Frustrating spins 1/2 on a pair of 5-rings joined by one bond

All 10 sites have spin s = 1/2. H = Σ J Sᵢ·Sⱼ over 11 bonds:
J = 2 on 1–2, 1–5, 2–3, 4–5, 6–7, 6–10, 7–8, 9–10
J = −1 on 1–6
J = x on 3–4, 8–9
As x rises from 0, bound the first point x* at which the ground state's total spin changes.

Bounds are rounded outwards (lower ones down, upper ones up), and the intercepts and slopes of the states' lines are rounded up. Percentages come from the printed bounds.

Write H = A + xB. For x ≤ 0, Lieb–Mattis applies to the sublattices {1,3,4,6,8,9} and {2,5,7,10}, of spins 6×1/2 = 3 and 4×1/2 = 2, so S = 1. Let E be the lowest energy with S = 1, and F that of the other 5 sectors. Certified diagonalization (<0.1 s) gives, at x = 0:
S | multiplets | energy ≥ | slope ⟨B⟩ ≤
0 | 42 | −7.542 | 0.317
1 | 90 | −7.822 | 0.259
2 | 75 | −5.587 | 0.390
3 | 35 | −3.290 | 0.500
4 | 9 | 0.131 | 0.501
The one sector left out has energy ≥ 3.749.

Split B into solvable pieces:
  S₃·S₄ ≥ −(1/2)×(1/2 + 1) = −0.75; likewise S₈·S₉
So B ≥ −2×0.75 = −1.5. By Weyl, F ≥ −7.542 − 1.5x while E's state at x = 0 gives E ≤ −7.821 + 0.259x, so x* ≥ 0.279/1.759 ≥ 0.158.

E and F are concave, so they lie above their chords and below their states' lines ⟨A⟩ + x⟨B⟩. The spin holds while one of E's lines is under F's chords, and has changed once one of F's lines is under E's chords. A coarse scan first finds the spin changed at x = 2, so start there.
x = 2: E ≥ −7.63 with line −7.363 − 0.132x, and F ≥ −7.668 (S = 0) with line −6.128 − 0.769x.
  −7.821 + 0.259x minus F's chord is −0.279 at 0 and 0.365 at 2, so x* ≥ 2×0.279/0.644 ≥ 0.86.
  −6.128 − 0.769x minus E's chord is 1.694 at 0 and −0.036 at 2, so x* ≤ 2×1.694/1.73 ≤ 1.96.
x = 1.5: E ≥ −7.599 with line −7.604 + 0.005x, and F ≥ −7.304 (S = 0) with line −6.271 − 0.688x.
  [0, 1.5] is safe: at worst, where two of E's lines meet at 0.217/0.254, −7.599 < −7.407.
  −7.363 − 0.132x minus F's chord is −0.257 at 1.5 and 0.041 at 2, so x* ≥ 1.5 + 0.5×0.257/0.298 ≥ 1.931.
  −6.128 − 0.769x minus E's chord is 0.3175 at 1.5 and −0.036 at 2, so x* ≤ 1.5 + 0.5×0.3175/0.3535 ≤ 1.950.
x = 1.96: E ≥ −7.6241 with line −7.3872 − 0.1208x, and F ≥ −7.6366 (S = 0) with line −6.1419 − 0.7625x.
  −7.3872 − 0.1208x minus F's chord is −0.2644 at 1.5 and 0.012632 at 1.96, so x* ≥ 1.5 + 0.46×0.2644/0.277032 ≥ 1.9390.
  −6.1419 − 0.7625x minus E's chord is 0.31335 at 1.5 and −0.0123 at 1.96, so x* ≤ 1.5 + 0.46×0.31335/0.32565 ≤ 1.9427.

So 1.9390 ≤ x* ≤ 1.9427. The width is 0.19% of the lower end, and Weyl's bound reached 8.1% of that end. Classical spins start to cant near 0.500. Further diagonalization finds a ground state with S = 0 at x = 1.95 and 2; S = 1 at x = 3, 5 and 10.